Ground state of a quantum graph with one independent loop and eight Dirichlet ends

The wires are AB, AD, BC, CE, DM, EF, EG, GH, GJ, HI, IL, JK, JM, AO, BO, CO, DO, GO, HO, IO, MO of length 1. On each, the Hamiltonian is −d²/dx². At an end marked O, ψ = 0. At the vertices A to M, ψ is continuous and its outgoing slopes add up to zero. Bound the lowest level λ₁.

Bounds are rounded outwards (lower ones down, upper ones up), and the tabulated energies are rounded up. Gaps come from the printed bounds.

The total length is 21, and cutting EF, IL or JK would isolate a part from O, so rearrangement onto an interval with one free end gives λ₁ ≥ π²/1764 ≥ 0.00559.

The torsion function w solves −w″ = 1. Its vertex values, named after the vertices, obey Σ(own − neighbour's)/ℓ = Σℓ/2, summed over a vertex's wires, of lengths ℓ:

6A − 2B − 2D = 3
−2A + 6B − 2C = 3
−2B + 6C − 2E = 3
−2A + 6D − 2M = 3
−2C + 6E − 2F − 2G = 3
−2E + 2F = 1
−E + 4G − H − J = 2
−2G + 6H − 2I = 3
−2H + 6I − 2L = 3
−2G + 6J − 2K − 2M = 3
−2J + 2K = 1
−2I + 2L = 1
−2D − 2J + 6M = 3

So (A, B, C, D, E, F, G, H, I, J, K, L, M) = (197, 210, 262, 210, 405, 462, 320, 242, 235, 405, 462, 292, 262)/114.

wire | ℓ | w, with x from the first end | maximum | ∫w | ∫w²
AB | 1 | 197/114 + 35x/57 − x²/2 | 1.917 at x = 35/57 | 71/38 | 3.493
AD | 1 | 197/114 + 35x/57 − x²/2 | 1.917 at x = 35/57 | 71/38 | 3.493
BC | 1 | 35/19 + 109x/114 − x²/2 | 2.299 at x = 109/114 | 2.1535 | 4.656
CE | 1 | 131/57 + 100x/57 − x²/2 | 135/38 at E | 3.0088 | 9.185
DM | 1 | 35/19 + 109x/114 − x²/2 | 2.299 at x = 109/114 | 2.1535 | 4.656
EF | 1 | 135/38 + x − x²/2 | 77/19 at F | 3.8860 | 15.123
EG | 1 | 135/38 − 14x/57 − x²/2 | 135/38 at E | 62/19 | 10.696
GH | 1 | 160/57 − 7x/38 − x²/2 | 2.807 at G | 2.5482 | 6.534
GJ | 1 | 160/57 + 71x/57 − x²/2 | 135/38 at J | 62/19 | 10.696
HI | 1 | 121/57 + 25x/57 − x²/2 | 2.219 at x = 25/57 | 2.1754 | 4.734
IL | 1 | 235/114 + x − x²/2 | 2.561 at L | 91/38 | 5.757
JK | 1 | 135/38 + x − x²/2 | 77/19 at K | 3.8860 | 15.123
JM | 1 | 135/38 − 43x/57 − x²/2 | 135/38 at J | 3.0088 | 9.185
AO | 1 | 197/114 − 70x/57 − x²/2 | 1.728 at A | 18/19 | 1.148
BO | 1 | 35/19 − 51x/38 − x²/2 | 35/19 at B | 1.0044 | 1.293
CO | 1 | 131/57 − 205x/114 − x²/2 | 2.298 at C | 1.2325 | 1.960
DO | 1 | 35/19 − 51x/38 − x²/2 | 35/19 at D | 1.0044 | 1.293
GO | 1 | 160/57 − 263x/114 − x²/2 | 2.807 at G | 1.4868 | 2.869
HO | 1 | 121/57 − 185x/114 − x²/2 | 2.123 at H | 1.1447 | 1.687
IO | 1 | 235/114 − 89x/57 − x²/2 | 2.061 at I | 1.1140 | 1.597
MO | 1 | 131/57 − 205x/114 − x²/2 | 2.298 at M | 1.2325 | 1.960

For a positive function, the least value of −w″/w is a lower bound (Barta), so λ₁ ≥ 1/max w ≥ 0.2467. As a trial state, w gives λ₁ ≤ ∫w/∫w² ≈ 44.645/117.14, at most 0.3812.

Grounding one more vertex (ψ = 0 there) gives a lowest level of at most λ₂. The new torsion function peaks at 3.851 for A, 35/9 for B, 3.734 for C, 35/9 for D, 3.298 for E, 147/40 for F, 67/29 for G, 143/40 for H, 3.877 for I, 3.298 for J, 147/40 for K, 3.969 for L and 3.734 for M. With G grounded it has A = 89/58, B = 45/29, C = 47/29, D = 45/29, E = 105/58, F = 67/29, H = 1, I = 3/2, J = 105/58, K = 67/29, L = 2, M = 47/29 and peaks at F and at K, so Barta gives λ₂ ≥ 0.432.

With more digits, the energy of w is 44.6447/117.140 ≈ 0.38112, and its variance is 21/117.140 − 0.38112² ≈ 0.03402. Temple's bound is 0.38112 − 0.03402/(0.432 − 0.38112), which leaves nothing. Each further step solves −v″ = w and replaces w by v. The table gives its energy and variance, and Temple's bound both with λ₂ ≥ 0.432 and with λ₂ ≥ 0.651, which an exact count of levels proves.

step | upper | variance | lower, with 0.432 | with 0.651 | smaller gap/upper | time so far
1 | 0.38113 | 0.03402 | no bound | 0.2550 | 33% | <1 ms
2 | 0.3612 | 0.001846 | 0.3351 | 0.3548 | 1.8% | 3 ms
3 | 0.358486 | 0.000271 | 0.35479 | 0.35755 | 0.26% | 6 ms
4 | 0.35805461 | 4.53×10⁻⁵ | 0.35744 | 0.35789 | 0.046% | 9 ms